Heat-bath dynamics of the paths of a 3-state Markov chain

A doubly infinite sequence of the letters a, b, c is a stationary Markov chain, whose transition matrix is [[1,1,1], [2,1,0], [2,1,0]]/3. At rate 1 each site is redrawn given all the others. Bound the generator's gap Δ in equilibrium.

All bounds are rounded outwards (lower ones down, upper ones up). The percentage width comes from the printed bounds, as does the percentage after “at least”, which is rounded down.

Minus the generator is H = Σhᵢ, with projectors hᵢ = 1 − (conditional average over site i). In each context, with a dot for that site, the odds of a:b:c are
1:2:2 in a·a
1:1:1 in a·b
1:1:0 in b·a c·a
2:1:0 in b·b c·b
Elsewhere its value is forced.
The moves connect all fillings of 2 or more sites, so only constants are invariant.

Path coupling gives Δ ≥ κ if a one-site difference between two copies always heals faster, by κ, than it spreads. The same update rule extends to forbidden configurations, so the copies may pass through those. The difference heals at rate 1, and spreads at the total variation by which it shifts a neighbour's law. When the site beyond is a, b, c, that is:
difference | left | right | worst total
a/b | 2/15, 1/6, 1/6 | 2/5, 1/3, 0 | 17/30
a/c | 4/5, 1/2, 1/2 | 2/5, 1/3, 0 | 6/5
b/c | 2/3, 1/3, 1/3 | 0, 0, 0 | 2/3
So κ = 1 − 6/5 = −1/5, which fails.

On 2 free sites (in parentheses) between fixed ones, the slowest blocks of H are
a(aa,ab,ac,ba,bb,ca,cb)a: [[48,−12,−12,−12,0,−12,0], [−6,38,−12,0,−10,0,−10], [−6,−12,18,0,0,0,0], [−6,0,0,33,−15,−12,0], [0,−10,0,−15,35,0,−10], [−6,0,0,−12,0,33,−15], [0,−10,0,0,−10,−15,35]]/30, characteristic polynomial x(x − 1)²(x − 2)²(75x² − 150x + 52), eigenvalues 0, (15 − √69)/15, 1 (×2), (15 + √69)/15, 2 (×2)
a(aa,ab,ac,ba,bb,ca,cb)b: [[22,−5,−5,−6,0,−6,0], [−5,20,−5,0,−5,0,−5], [−5,−5,10,0,0,0,0], [−3,0,0,14,−5,−6,0], [0,−5,0,−10,20,0,−5], [−3,0,0,−6,0,14,−5], [0,−5,0,0,−5,−10,20]]/15, characteristic polynomial x(x − 1)²(x − 2)²(15x² − 30x + 11), eigenvalues 0, (15 − 2√15)/15, 1 (×2), (15 + 2√15)/15, 2 (×2)
b(aa,ab,ac,ba,bb)a (and 1 more with this spectrum): [[39,−12,−12,−15,0], [−6,28,−12,0,−10], [−6,−12,18,0,0], [−15,0,0,30,−15], [0,−20,0,−15,35]]/30, characteristic polynomial x(x − 1)(x − 2)(60x² − 120x + 49), eigenvalues 0, (30 − √165)/30, 1, (30 + √165)/30, 2

A short certificate, checked exactly, is M = 0.3{h₁,h₂} + 0.7{h₂,h₃} + {h₁,h₃} + ΣᵢΣ_P aᵢ(P) Pᵢ ≥ 0, where h = ΣP, with one projector P for each context:
context | a₁, a₂, a₃ | 1 − Σa
a·a | 0.08, 0.35, 0.37 | 0.2
a·b | 0.15, 0.35, 0.3 | 0.2
b·a | 0.05, 0.8, −0.05 | 0.2
b·b | 0.3, 0.5, 0 | 0.2
c·a | 0.05, 0.55, 0.2 | 0.2
c·b | 0.3, 0.3, 0.2 | 0.2
The anticommutators have total weight 1 at each distance up to 2, as in H², and farther terms commute and have products ≥ 0. So the translates of M add up to at most H² − 0.2H, and Δ ≥ 0.2.

The transfer matrix on a, b, c is [[1,1,1], [2,1,0], [2,1,0]]/3. From (3x + 1)x(x − 1) = 0 its top eigenvalue is 1, with left vector (3, 2, 1) and right (1, 1, 1). So P(aa) = 1/6, P(ab) = 1/6, P(ac) = 1/6, P(ba) = 2/9, P(bb) = 1/9, P(ca) = 1/9, P(cb) = 1/18.

Upper bounds. A test function Σₓe^(ikx)uₓ gives Δ ≤ f/S, its Dirichlet form over its variance, per site. Below, [w] is 1 where the string w occurs and 0 elsewhere. For u = [a] − [c] at k = π, f sums probability × rate × |change|² over one direction of each move that contributes: (c→a)a 1/9 × 1/5 × 4; (c→a)b 1/18 × 1/3 × 4; (c→b)a 1/9 × 2/5 × 1; (c→b)b 1/18 × 1/3 × 1; a(b→a)a 1/9 × 1/5 × 1; a(b→a)b 1/18 × 1/3 × 1; b(b→a)a 2/27 × 1/2 × 1; b(b→a)b 1/27 × 2/3 × 1; c(b→a)a 1/27 × 1/2 × 1; c(b→a)b 1/54 × 2/3 × 1. S is the Fourier sum of the covariances at all distances. The best few distinct bounds from each length of string, with k the best multiple of π/2 or π/3 for each u:
u | mean | covariance at distance 0, 1, … | k | S | f | Δ ≤
[a] | 1/2 | 1/4, −1/12, 1/36 | π | 1/2 | 47/270 | 47/135
[c] | 1/6 | 5/36, −1/36, 1/108 | π | 2/9 | 14/135 | 7/15
[a] − [b] | 1/6 | 29/36, −5/36, 5/108 | π | 11/9 | 86/135 | 86/165
[a] − [c] | 1/3 | 5/9, −2/9, 2/27 | π | 11/9 | 97/270 | 97/330
[ac] | 1/6 | 5/36, −1/36, 1/108 | π | 2/9 | 14/135 | 7/15
[ca] | 1/9 | 8/81, −1/81, 1/81 | π | 13/81 | 79/810 | 79/130
[aca] | 1/9 | 8/81, −1/81, 1/81 | π | 13/81 | 79/810 | 79/130
[cac] | 1/27 | 26/729, −1/729, 5/729 | π | 41/729 | 67/1215 | 201/205
Optimizing u on 2, 3, 4, 5, 6 sites (4, 10, 24, 58, 140 parameters, 0.2 s) gives Δ ≤ 0.2920, 0.28515, 0.285010, 0.285004, 0.285004 at k = π.

Lower bounds. Let εₘ be the least nonzero level of m consecutive terms with the worst fixed boundary. Terms more than 1 apart commute, so their products are ≥ 0, and ‖h‖ ≤ 1. Squaring the block and adding its translates, as Knabe did, then gives Δ ≥ (mεₘ − 1)/(m − 1). Gosset and Mozgunov's weights j(m + 1 − j) on the terms give (28/27)(ε₆ − 3/28) at m = 6. More flexibly, a semidefinite program makes Σᵢⱼhᵢhⱼ/(m − |i − j|) − γΣhᵢ/m + Y⊗1 − 1⊗Y ≥ 0 on the block, where Y acts on the excited states of m − 1 terms, within each class of strings that they connect. Over all translates Y cancels and only distant products are missing, so H² ≥ γH and Δ ≥ γ.
m | largest matrix | εₘ ≥ | that boundary | Knabe | Gosset–Mozgunov | unknowns in Y | γ | seconds
2 | 7 | 0.4462 | a…a | none | none | 10 | 0.198 | 0.06
3 | 17 | 0.3961 | a…a | 0.0941 | 0.133 | 87 | 0.2819 | 0.09
4 | 41 | 0.3564 | a…a | 0.141 | 0.186 | 577 | 0.28472 | 0.5
5 | 99 | 0.3369 | a…a | 0.171 | 0.212 | 3532 | 0.284955 | 13
6 | 239 | 0.3234 | a…a | 0.188 | 0.224 | – | not run | 0.2

What mattered at m = 4. Each version of that inequality is limited by a worst block state (uncertified), whose products at distance 0, 1, … add up to about the best γ, in units of its energy. With Y = 0 it has 16, 34, 34, 16% of its energy on successive terms, whereas Y forces equal shares.
version | % of its energy in the leading contexts | products by distance | γ
Y = 0 | a·a: 45, a·b: 34, b·a: 7, b·b: 6, the rest: 8 | 1.000, −0.871, 0.023, 0.0002 | 0.152
no products beyond distance 1 | a·b: 39, a·a: 37, b·b: 9, b·a: 8, the rest: 7 | 1.000, −0.768 | 0.231
full | a·a: 38, a·b: 35, b·a: 9, b·b: 9, the rest: 9 | 1.000, −0.739, 0.023, 0.0003 | 0.28472

So 0.284955 ≤ Δ ≤ 0.285004, a width of 0.017% of the upper bound. The level ε₆ exceeds Δ by at least 13%.